Handy–Bessis bounds for the well 0.25x⁶ − 0.1x⁴ + 5x²

A particle on the whole line has H = ½p² + V, with V = 0.25x⁶ − 0.1x⁴ + 5x² and ħ = m = 1. Bound the lowest level, E₀.

Bounds, including derived ones, are rounded outwards (lower ones down, upper ones up). Widths come from the printed numbers.

The lowest state has no node, so μₜ = ∫xᵗψ dx are the moments of a positive measure. For a test function h, (H − E)h = R with
  R = −0.5h″ + (0.25x⁶ − 0.1x⁴ + 5x² − E)h.
At E = E₀, ∫Rψ dx = 0. Taking h = xᵗ for even t gives
  0.25μₜ₊₆ − 0.1μₜ₊₄ + 5μₜ₊₂ − Eμₜ − 0.5t(t − 1)μₜ₋₂ = 0
With μ₀ = 1, in terms of E, μ₂ and μ₄,
  μ₆ = 4E − 20μ₂ + 0.4μ₄
  μ₈ = 4 + 1.6E − 8μ₂ + 4Eμ₂ − 19.84μ₄
  μ₁₀ = 1.6 − 79.36E + 420.8μ₂ + 1.6Eμ₂ − 15.936μ₄ + 4Eμ₄
  μ₁₂ = (−49600 − 39840E + 10000E² + 205200μ₂ − 99600Eμ₂ + 281516μ₄ + 2000Eμ₄)/625
  μ₁₄ = (−199200 + 6330320E + 40000E² − 32889600μ₂ − 399200Eμ₂ + 50000E²μ₂ + 1699032μ₄ − 494000Eμ₄)/3125

Their Hankel matrix must be positive. For instance,
  μ₂μ₆ − μ₄² = 4Eμ₂ − 20μ₂² + 0.4μ₂μ₄ − μ₄² ≥ 0
  μ₄μ₈ − μ₆² = −16E² + 160Eμ₂ + 4μ₄ − 1.6Eμ₄ − 400μ₂² + 8μ₂μ₄ + 4Eμ₂μ₄ − 20μ₄² ≥ 0
Where that fails, some h has R > 0, which the integral above forbids at E₀. At E = 0.8,
  h = x⁴ − 3x² + 3.4
  h″ = 12x² − 6
  R = 0.25x¹⁰ − 0.85x⁸ + 6.15x⁶ − 16.14x⁴ + 13.4x² + 0.28
R is positive, with minimum 0.28 at x = 0. As h > 0 too, the local energy E + R/h exceeds E, and E₀ > 0.8 (Barta).
At E = 2.2,
  h = x⁶ − 5x⁴ + 10x² − 6.4
  h″ = 30x⁴ − 60x² + 20
  R = 0.25x¹² − 1.35x¹⁰ + 8x⁸ − 29.8x⁶ + 46.64x⁴ − 24x² + 4.08
R is positive, with minimum 0.22 at x ≈ ±0.613. Here h changes sign at x ≈ ±1.07. Kept only where h < 0, so that hR < 0, the test function is a trial state of energy below E, so E₀ < 2.2.
The table has the best bounds found as more moments are used, each with an exactly checked h. Diagonalization guides the search for E. The interval's width is relative to the first excitation energy, E₁ − E₀ ≈ 3.21.

moments up to | largest parity block | E₀ | width | seconds
x⁶ | 2 | ≥ −0.1 | — | 0.02
x⁸ | 3 | ≥ −0.1 | — | 0.02
x¹⁰ | 3 | ≥ 1.0 | — | 0.02
x¹² | 4 | [1.0, 2.02] | 0.32 | 0.02
x¹⁴ | 4 | [1.47, 2.02] | 0.17 | 0.02
x¹⁶ | 5 | [1.47, 1.633] | 0.051 | 0.03
x²⁰ | 6 | [1.573, 1.5928] | 0.0062 | 0.04
x²⁴ | 7 | [1.5864, 1.58845] | 6.4×10⁻⁴ | 0.05
x²⁸ | 8 | [1.58780, 1.588005] | 6.4×10⁻⁵ | 0.05
x³² | 9 | [1.587943, 1.5879622] | 6.0×10⁻⁶ | 0.08
x⁴⁰ | 11 | [1.58795780, 1.58795796] | 5.0×10⁻⁸ | 0.1

Any positive factor may multiply both the measure and the test function, which changes the recursion. With moments up to x¹⁶, and factors scaled to the diagonalized state's size:

factor | E₀ | width
exp(−0.7x²) | [1.582, 1.5893] | 0.0023
exp(−2x²) | [1.58773, 1.587993] | 8.2×10⁻⁵
exp(−4x²) | [−18.8, 1.618] | 6.4
exp(−0.7x⁴) | ≤ 1.73 | —
exp(−2x⁴) | ≤ 1.66 | —
exp(−4x⁴) | ≤ 1.78 | —

With the factor exp(−2x²),
  R = −0.5h″ + 4xh′ + (0.25x⁶ − 0.1x⁴ − 3x² + 2 − E)h
  0.25μₜ₊₆ − 0.1μₜ₊₄ − 3μₜ₊₂ + [2(2t + 1) − E]μₜ − 0.5t(t − 1)μₜ₋₂ = 0
At E = 1.584,
  h = x⁴ + 5.2x² + 12.53
  h′ = 4x³ + 10.4x
  h″ = 12x² + 10.4
  R = 0.25x¹⁰ + 1.2x⁸ − 0.3875x⁶ − 0.437x⁴ + 0.1732x² + 0.01248
R is positive, with minimum 0.012 at x = 0. Also h > 0, so E₀ > 1.584.
At E = 1.596,
  h = x⁶ − 2.7x⁴ − 13x² − 32.1
  h′ = 6x⁵ − 10.8x³ − 26x
  h″ = 30x⁴ − 32.4x² − 26
  R = 0.25x¹² − 0.775x¹⁰ − 5.98x⁸ + 25.779x⁶ − 17.0808x⁴ + 3.248x² + 0.0316
R is positive, with minimum 0.032 at x = 0. Here h changes sign at x ≈ ±2.42, so E₀ < 1.596.

moments up to | E₀ with this factor | width | seconds
x⁶ | ≥ −2.5 | — | 0.02
x⁸ | [1.44, 2.2] | 0.24 | 0.03
x¹⁰ | [1.5851, 1.67] | 0.026 | 0.03
x¹² | [1.5851, 1.594] | 0.0028 | 0.03
x¹⁴ | [1.5865, 1.58809] | 5.0×10⁻⁴ | 0.03
x¹⁶ | [1.58773, 1.587993] | 8.2×10⁻⁵ | 0.04
x²⁰ | [1.5879571, 1.587968] | 3.4×10⁻⁶ | 0.05
x²⁴ | [1.58795747, 1.58795795] | 1.5×10⁻⁷ | 0.06

Together, these bounds put E₀ in [1.58795780, 1.58795795].

Perturbation theory about the oscillator 8x², whose lowest state is exp(−2x²), multiplies that state by 1 + h₁ + h₂ + …, with
  h₁ = (11439x² − 108x⁴ − 320x⁶)/30720
  h₂ = (124158663x² + 252778698x⁴ − 11823696x⁶ − 14255712x⁸ + 322560x¹⁰ + 204800x¹²)/3774873600
Its partial sums, of the terms as rounded, compare with the best bounds on E₀ as follows.

order | energy term | sum | (sum − nearer bound)/(E₁ − E₀)
0 and 1 | 16667/10240 ≈ 1.6276367 | 1.6276367 | 0.012
2 | ≈ −0.0328908 | 1.5947459 | 0.0021
3 | ≈ −0.0054545 | 1.5892914 | 4.2×10⁻⁴
4 | ≈ −0.0010609 | 1.5882305 | 8.5×10⁻⁵
5 | ≈ −0.0002169 | 1.5880136 | 1.7×10⁻⁵
6 | ≈ −0.0000446 | 1.5879690 | 3.4×10⁻⁶

Let E* be the lowest level for odd states. With test functions x exp(−2x²) h,
  R = −0.5h″ + (4x − x⁻¹)h′ + (0.25x⁶ − 0.1x⁴ − 3x² + 6 − E)h
  0.25μₜ₊₆ − 0.1μₜ₊₄ − 3μₜ₊₂ + [2(2t + 3) − E]μₜ − 0.5t(t + 1)μₜ₋₂ = 0
  μ₆ = −24 + 4E + 12μ₂ + 0.4μ₄
  μ₈ = 2.4 + 1.6E − 51.2μ₂ + 4Eμ₂ + 12.16μ₄
  μ₁₀ = −287.04 + 48.64E + 163.52μ₂ + 1.6Eμ₂ − 78.336μ₄ + 4Eμ₄
At E = 4.77,
  h = x⁴ + 6x² + 14.8
  h′ = 4x³ + 12x
  h″ = 12x² + 12
  R = 0.25x¹⁰ + 1.4x⁸ + 0.1x⁶ − 2.25x⁴ + 0.98x² + 0.204
R is positive, with minimum 0.20 at x ≈ ±0.814. Also h > 0, so E* > 4.77.
At E = 4.83,
  h = x⁶ − 2.6x⁴ − 12x² − 30.6
  h′ = 6x⁵ − 10.4x³ − 24x
  h″ = 30x⁴ − 31.2x² − 24
  R = 0.25x¹² − 0.75x¹⁰ − 5.74x⁸ + 26.52x⁶ − 26.582x⁴ + 7.76x² + 0.198
R is positive, with minimum 0.20 at x = 0. Here h changes sign at x ≈ ±2.38, so E* < 4.83.
Moments up to x²⁴ put E* in [4.8025141, 4.8025182], and E* − E₀ in [3.21455615, 3.21456040].